Bound states of a waveguide dead end with one lead

· · · · A ·
· · B C D E
· · · F · G
· H I J · ·
← K · L · ·

A to L are unit squares. The arrow continues its row or column to infinity. With hard walls, bound the eigenvalues λₙ of −∇² below the continuum.

Bounds are rounded outwards (lower ones down, upper ones up). Gaps and binding energies come from the printed numbers.

The lead is 1 wide, so the continuum's edge is π² = 9.869604. Cutting off the lead and separating these pieces, with Neumann conditions on all sides that aren't entirely wall, can only lower any level that lies below the edge:

piece | size | hard on | levels/π²
AD, HK | 1×2 | bottom, top | 0 + (1/2)² = 1/4; too high: 0 + 1 = 1
B | 1×1 | left, bottom, top | too high: (1/2)² + 1 = 5/4
C | 1×1 | top | 0 + (1/2)² = 1/4; too high: 1 + (1/2)² = 5/4
EG | 1×2 | right, bottom, top | (1/2)² + (1/2)² = 1/2; too high: (1/2)² + 1 = 5/4
F | 1×1 | left, right | too high: 1 + 0 = 1
I | 1×1 | bottom, top | too high: 0 + 1 = 1
J | 1×1 | right | (1/2)² + 0 = 1/4; too high: (1/2)² + 1 = 5/4
L | 1×1 | left, right, bottom | too high: 1 + (1/2)² = 5/4

With five values below 1, at most five levels lie there. Hard walls around CFJL give 17/16, too high to show binding.

Cut each lead off. A hard wall at the cut raises the levels. A Robin wall with the coefficient κ = √(t − ε), where t is that lead's threshold, can only lower any level that lies below the energy ε. With ε at the edge, finite elements (Lehmann–Goerisch from below, Ritz from above) bracket the count:

lead kept, in widths | Robin levels ≥ | hard levels ≤ | count | time
0 | 7.142, 7.621, 8.139, 9.037, 11.35 | 7.146, 7.973, 9.009, 9.748, 11.37 | 4 | 0.6 s
1/2 | 7.143, 7.907, 8.486, 9.045, 11.28 | 7.145, 7.946, 8.885, 9.126, 11.37 | 4 | 0.6 s
3/2 | 7.143, 7.928, 8.643, 9.054, 10.56 | 7.145, 7.932, 8.690, 9.064, 11.36 | 4 | 0.5 s

Putting ε at each level gives the lower bounds below, and trial tails that decay at the rate κ give the upper ones. Binding is the edge minus the upper bound.

n | κ | lower | upper | binding/edge | gap/binding
1 | 1.65 | 7.14398 | 7.14451 | 27.6% | 0.019%
2 | 1.392 | 7.92974 | 7.93030 | 19.6% | 0.029%
3 | 1.096 | 8.66592 | 8.66609 | 12.2% | 0.014%
4 | 0.9002 | 9.05866 | 9.05887 | 8.21% | 0.026%

So exactly four levels lie below the edge. The maps give the trial probabilities in percent (uncertified), with the sign of ψ, or ± where both signs matter.

n = 1, with under 1% in the lead:
 ·  ·  ·  6  ·
 ·  3 32 38  8
 ·  ·  8  ·  1
<1  1  3  ·  ·
<1  · <1  ·  ·

n = 2, with 1% in the lead:
  ·   ·   ·  −1   ·
  ·  <1  <1  −5  −2
  ·   ·  +7   ·  <1
 +8 +19 +47   ·   ·
 +4   ·  +6   ·   ·

n = 3, with 13% in the lead:
  ·   ·   ·  +1   ·
  ·  <1  −2  +3  +3
  ·   ·  −4   ·  <1
+28  ±4  −7   ·   ·
+34   ·  −1   ·   ·

n = 4, with 2% in the lead:
  ·   ·   ·  −2   ·
  ·  +7 +30 −12 −20
  ·   ·  +7   ·  −5
 +1  −2  −7   ·   ·
 +3   ·  −2   ·   ·